The transverse-field Ising model on a polyhedron of 10 triangles and 3 quadrilaterals, at Γ = 2

With Pauli matrices on 10 sites, H = C − Γ Σ Xᵢ and C = Σ J ZᵢZⱼ over 21 bonds:
J = 1 on 1–6, 1–7, 2–6, 2–7, 4–6, 4–8, 5–6, 5–8, 7–9, 7–10, 8–9, 8–10
J = −1 on 1–2, 2–3, 3–4, 3–9, 4–5, 6–7, 6–8, 7–8, 9–10
Bound the lowest energy E₀.

Bounds are rounded outwards (lower ones down, upper ones up), and the values g(b) are rounded down before they are summed. Errors come from the printed bounds.

C is least, −21, in 2 configurations, such as {6,7,8} down. So −21 − 10×2 = −41 ≤ E₀ ≤ −21. Give each site half of its bonds' energy, of size at most ½Σ|J|. Xᵢ anticommutes with that, so E₀ ≥ −4×√(2² + 1.5²) − 3×√(2² + 2²) − 3×√(2² + 3²) ≥ −29.302.

No off-diagonal element is positive, so E₀ ≥ min Hψ/ψ over configurations, for any ψ > 0 (Barta). Take ψ = r^(C/2) with r = 0.77. If flipping site i raises C by 2bᵢ, then Hψ/ψ = Σ g(bᵢ) with g(b) = −b/2 − 2×0.77ᵇ, which is at least −3.417 at b = 6, −2.704 at 4, −2.414 at 3, −2.186 at 2, −2.04 at 1, −2 at 0, −2.098 at −1, −2.374 at −2, −2.881 at −3, −3.69 at −4, −6.596 at −6. The worst configuration at each value of C:
C | configurations | down spins of the worst | Hψ/ψ
−21 | 2 | {6,7,8} | 3g(6) + 3g(4) + 4g(3) ≥ −28.019
−15 | 8 | {3,6,7,8} | 3g(6) + 3g(3) + 3g(2) + g(−3) ≥ −26.932
−13 | 6 | {2,6,7,8} | g(6) + 4g(4) + 2g(3) + 2g(1) + g(−4) ≥ −26.831
−11 | 12 | {1…5} | g(6) + 2g(4) + 2g(3) + 2g(2) + g(1) + g(−1) + g(−2) ≥ −24.537
−9 | 24 | {6,7} | 3g(4) + 2g(3) + 2g(2) + 2g(1) + g(−6) ≥ −27.988
−7 | 48 | {1,4,6,7,8} | 3g(4) + g(3) + 2g(2) + 2g(1) + g(−3) + g(−4) ≥ −25.549
−5 | 102 | {2,4,6,7,8} | 3g(4) + g(3) + g(2) + 2g(1) + g(−1) + 2g(−4) ≥ −26.27
−3 | 112 | {3,6,7} | 2g(4) + g(3) + g(2) + 2g(1) + 2g(0) + g(−3) + g(−6) ≥ −27.565
−1 | 120 | {2,6,7} | 4g(2) + 4g(1) + g(−4) + g(−6) ≥ −27.19
1 | 192 | {1…6} | 2g(2) + 3g(1) + 2g(0) + g(−1) + g(−2) + g(−6) ≥ −25.56
3 | 210 | {1,3,6,7} | 2g(2) + 2g(1) + 3g(0) + 2g(−3) + g(−6) ≥ −26.81
5 | 132 | {1,3,5} | g(2) + 2g(1) + 2g(0) + g(−1) + g(−2) + g(−3) + 2g(−4) ≥ −24.999
7 | 48 | {1,3} | g(1) + 2g(0) + 2g(−1) + 3g(−2) + g(−3) + g(−4) ≥ −23.929
9 | 8 | {3} | 3g(−1) + 6g(−2) + g(−3) ≥ −23.419
So Barta's bound is E₀ ≥ −28.019.

The eigenvector certifies −26.18796 ≤ E₀ ≤ −26.18795. It has mean X ≈ 0.53, and weight ≈ 0.47 on the 2 minima of C. Optimized Barta and Rayleigh bounds, with sizes counted after symmetry, and errors from that upper end relative to the 5.18795 that it gains below −21:
  log ψ ∝ C (1 parameter): −28.000 (35%) and −25.745 (8.5%)
  a weight per bond (5 parameters): −27.470 (25%) and −25.762 (8.2%)
  + ZᵢZⱼ at distance 2 (12 parameters): −26.812 (12%) and −26.065 (2.4%)
  + any function of each bᵢ (20 parameters, 0.1 s): −26.290 (2.0%) and −26.1790 (0.17%)
Minimizing ⟨H⟩ subject only to ⟨O†O⟩ ≥ 0 needs no enumeration. It gives −26.707 (10%; 40 moments) with O spanned by 1 and single Paulis, −26.707 (10%; 96 moments) with bond ZZ too and −26.237 (0.95%; 641 moments, 0.7 s) with all bond strings.

The two simple lower bounds at other fields, each retuned:
Γ | anticommutation ≥ | r | Barta ≥ | E₀ ≤
0.25 | −21.17 | 0.53 | −21.23 | −21.08
1 | −23.41 | 0.675 | −23.14 | −22.29
3 | −36.97 | 0.8296 | −35.06 | −33.00
10 | −102.37 | 0.9484 | −101.24 | −100.58